Six spin-½ bosons on Haldane's sphere at 2l = 4 with V₁ repulsion, total spin 1

N = 6 spin-½ bosons share the 5 orbitals of one Landau level on a sphere, a finite shell with l = 2. That is the value 2l = N − 2 of the Moore–Read ν = 1 state. With n_m the number of pairs of angular momentum 2l − m (spin triplets for even m, singlets otherwise), and Haldane's pseudopotentials V_m as coefficients,
H = n₁.
Bound the lowest energy E with total spin S = 1.

After allowing for any numerical error, bounds are rounded outwards (lower ones down, upper ones up). Gaps come from the printed numbers.

The 5 numbers n_m ≥ 0 sum to 15, of which S(S + 1)/2 + 3N(N − 2)/8 = 10 are triplets. Spread evenly over the pair states they give 3.50, the mean energy of all 420 states with S = S_z = 1. The best S = 1 vector in 100 occupation states (40 ms) gives E ≤ 0.30. Gaps to the upper bound are given as shares of the 3.20 gained below that mean.

Minimizing ⟨H⟩ over mean n_m, under conditions that every state obeys, bounds E from below. The rank-k density multipole has the square G_k = 6 + 2 Σ R_k(m) n_m ≥ 0, where the 6j symbol in R_k(m) = 5(−1)^m{2 2 4−m; 2 2 k} makes it a polynomial in x = (4 − m)(5 − m)/12 − 1: R₁ = x, R₂ = (12 x² + x − 4)/7. The spin density gives G′_k = 18 + 2 (Σ_triplet − 3 Σ_singlet) R_k n_m ≥ 0.
The G_k with k ≤ 1 leave the bound at the trivial 0. So does the full linear program (<1 ms), which leaves a gap of 9.4%.

In all, 0.00 ≤ E ≤ 0.30. The lower bound doesn't even rule out a zero-energy state.

The mean n_m at each optimum, and the structure factor from all the unrounded n_m (uncertified):
m | x | spread evenly | linear program | best trial
0 | 0.67 | 6.00 | 9.09 | 5.93
1 | 0 | 3.50 | 0 | 0.30
2 | −0.50 | 3.33 | 0.91 | 2.06
3 | −0.83 | 1.50 | 5.00 | 4.70
4 | −1.00 | 0.67 | 0 | 2.01
G_k/6 for k = 1, …, 4, linear program: 1.48, 2.63, 1.39, 0.
Best trial: 0.00, 2.82, 0.83, 0.83.

The same conditions, spin by spin, give only E ≥ 0, and the upper bounds are 0.45 at S = 0, 0.30 at S = 1, 0.24 at S = 2 and 0.01 at S = 3.
No spin is excluded for the ground state. A Zeeman term −B S_z forces S = 3 when B > 0.01.